Temple and Schur bounds for Fe₃ as a sulfide-bridged linear trimer

Sites 1, 2 are Fe²⁺ (s = 2); site 3 is Fe³⁺ (s = 5/2). H = Σ J Sᵢ·Sⱼ over 3 bonds (model values, cm⁻¹):
J = 250 on 2–3
J = 200 on 1–3
J = 50 on 1–2
Bound E(S), the lowest energy of total spin S, and find the ground state's spin.

Bounds are rounded outwards (lower ones down, upper ones up), and the squared elements w and the terms of Schur's sum are rounded up. Errors and differences come from the printed numbers.

With S(…) summing spins, H is H₀ = 50 S₁·S₂ + 200 S(1,2)·S₃ plus V = 50 S₂·S₃. If S(1,2) has spin a, H₀ has Kambe's levels ε = −75 a(a+1) + 100 S(S+1) − 1175. Also 50 S₂·S₃ ≥ −50×2×(5/2 + 1) = −350.

By Weyl, a sector's nth level is at least its nth ε − 350; ρ is this bound for n = 2. Its first Kambe state has ⟨H⟩ = η ≥ E, where each bond of V adds J × projection factors × the dot product of the groups it joins. V's squared elements w to other states follow from 6j symbols, and only nonzero ones are listed. Temple gives E ≥ η − Σw/(ρ − η) if η < ρ. The Schur complement gives E ≥ L if L < ρ and Σ w/(ε − 350 − L) ≤ η − L.

S = 3/2, 4 multiplets: a = 4 at ε = −2300, 3 at −1700, 2 at −1250, 1 at −950.
  η = −2300 + 50×(1/2)×(−25/2) = −2612.5, and ρ = −2050.
  To a = 3 at −1700: w = 50²×135/112 < 3014
  Temple: E ≥ −2612.5 − 3014/562.5 ≥ −2617.86.
  Schur: L = −2617.81 works, as 3014/567.81 ≤ 5.309 ≤ 5.31.

S = 1/2, 2 multiplets: a = 3 at ε = −2000, 2 at −1550.
  η = −2000 + 50×(1/2)×(−10) = −2250, and ρ = −1900.
  To a = 2 at −1550: w = 50²×1 = 2500
  Temple: E ≥ −2250 − 2500/350 ≥ −2257.15.
  Schur: L = −2257.01 works, as 2500/357.01 ≤ 7.003 ≤ 7.01.

Diagonalization certifies −2616.8245 ≤ E(3/2) ≤ −2616.8244. Errors from that upper end, relative to η − E ≈ −2612.5 + 2616.8244 = 4.3244, with Schur and Ritz keeping the lowest Kambe states exactly:
  Weyl: ≥ −2650 (767%)
  Temple: ≥ −2617.86 (24%)
  1 state: ≥ −2617.81 (23%), ≤ −2612.5 (100%)
  2 states: ≥ −2616.8337 (0.22%), ≤ −2616.778 (1.1%)
  3 states: ≥ −2616.8245 (<0.01%), ≤ −2616.8240 (<0.01%)
Second-order perturbation theory, −2612.5 − 3014/600 ≈ −2617.52, is too low by 16% of η − E.

For other spins Weyl gives E(5/2) ≥ −2150 from a = 4, E(7/2) ≥ −1450 from a = 4, E(9/2) ≥ −550 from a = 4, and no less for the rest. So S = 3/2 is lowest, by between −2257.01 + 2616.8244 = 359.8144 and −2250 + 2616.8245 = 366.8245 cm⁻¹.